Bounds on the magnetization of the infinite-U Hubbard model on a chain with four-rings and six sites per cell at n = 7/12

Spin-½ electrons move on an infinite one-dimensional lattice with sites A, B, C, D, E and F in each cell, and the operators c are projected so that no site is doubly occupied. Each cell's bonds, with the far end's cell offset in brackets, are of four types:
  α: A–C, F–D(1)
  β: A–E, B–F, A–E(1), F–B(1)
  γ: A–F
  δ: B–E
Coordination numbers are 4 for A and F, 3 for B and E, and 1 for C and D.

  H = −Σ_bonds t T_ij,

with T_ij = Σ_σ (c†_iσ c_jσ + h.c.) and n_i = n_i↑ + n_i↓. Here t = 1. There are n = 7/12 electrons per site, or 7/2 per cell. Let m be twice the total Sᶻ per site, and e(m) the lowest energy per site at that m. How large can m be in a ground state, with and without a field term −b m?

Bounds are rounded outwards (lower ones down, upper ones up), and the lines' intercepts down. Percentages come from the printed numbers.

Lower bounds come from Anderson's argument. In a symmetry-averaged state equivalent terms have equal means, so one cell of H − μ Σ n_i − 2bSᶻ has the same mean as any cluster operator h with the same total coefficient for each type of term. That mean is at least the lowest level of h over all particle numbers. The equivalent sites are A ~ F, B ~ E and C ~ D. The coefficients are optimized on the sites A0 B0 C0 E0 F0, and then on A0 B0 C0 E0 F0 A1 B1 D1 E1, there with T_ij and S_i·S_j allowed on further pairs (S_i the spin at i), in 9 s a point. Sites are named by position, so B1 is site B of cell 1. Upper bounds are from matrix-product states of bond dimension up to 56. The gap between the two is given relative to the energy 0.677 that the lowest trial state gains over uncorrelated sites, filled at random. These have energy 0.

At m = 1/12, with sites numbered from 1 as listed, the coefficients on five sites, at μ = 0.1 and b = 0.01, round to
  h = −2 T_13 − 3.37 T_14 − 0.63 T_25 − T_15 − T_24 − 0.28 n_1 + 0.08 n_5 − 0.09 n_2 − 0.11 n_4 − 0.2 n_3 + 0.05 Sᶻ_1 − 0.09 Sᶻ_5 + 0.04 Sᶻ_2 − 0.08 Sᶻ_4 − 0.04 Sᶻ_3.
With 0, 1, 2, … electrons the lowest levels are about 0.00, −4.37, −5.465, −5.477, −4.64, −0.75. The proved minimum gives e ≥ [−5.4767 + 0.1 × 3.5 + 0.01 × 0.5]/6 ≥ −0.854. A separate certificate, not shown, has less rounded coefficients, and its own minimum over all particle numbers gives −0.853.

At m = 5/12, the coefficients on five sites, at μ = −0.08 and b = 0.17, round to
  h = −2 T_13 − 3.31 T_14 − 0.69 T_25 − T_15 − T_24 − 0.2 n_1 + 0.36 n_5 + 0.16 n_4 + 0.16 n_3 − 0.19 Sᶻ_1 − 0.49 Sᶻ_5 − 0.23 Sᶻ_2 − 0.45 Sᶻ_4 − 0.68 Sᶻ_3.
The levels are about 0.00, −4.30, −5.079, −5.076, −4.48, −0.54. The proved minimum gives e ≥ [−5.0790 − 0.08 × 3.5 + 0.17 × 2.5]/6 ≥ −0.823. A separate certificate with less rounded coefficients gives −0.822.

The table's other lower bounds, including all those on 9 sites, come from separate certificates that are not shown. Unless stated otherwise, what follows uses the better lower bound in each row. Full polarization is m = 7/12. Each certificate holds at every m, as a line of slope b below e(m).
m | lower bound, 5 sites | lower bound, 9 sites | upper bound | gap | the better bound's line
0 | −0.853 | −0.713 | −0.675 | 5.6% | −0.713
1/12 | −0.853 | −0.713 | −0.677 | 5.3% | −0.713
1/4 | −0.850 | −0.713 | −0.675 | 5.6% | −0.715 + 0.007m
5/12 | −0.822 | −0.705 | −0.671 | 5.0% | −0.754 + 0.117m
7/12 | −0.793 | −0.670 | −0.644 | 3.8% | –
At full polarization any large enough b will do, so no line is listed.

Without a field, no line may lie above a trial energy at the ground state's m. Here the state with m = 1/12 reaches −0.677, and the table's lines give no useful limit on m. By convexity and spin reversal e(0) is the minimum, so full polarization costs at least −0.670 + 0.677 = 0.007 and at most −0.644 + 0.713 = 0.069 per site. To beat the state with m = 1/4, saturation needs b ≥ (−0.670 + 0.675)/(1/3) ≥ 0.015.

Convexity also brackets the field that holds a given m between chords (lower limits under 0.01 are left out):
  m = 1/12: b ≤ (−0.671 + 0.713)/(1/3) ≤ 0.13
  m = 1/4: b ≤ (−0.644 + 0.713)/(1/3) ≤ 0.21
  m = 5/12: b ≤ (−0.644 + 0.705)/(1/6) ≤ 0.37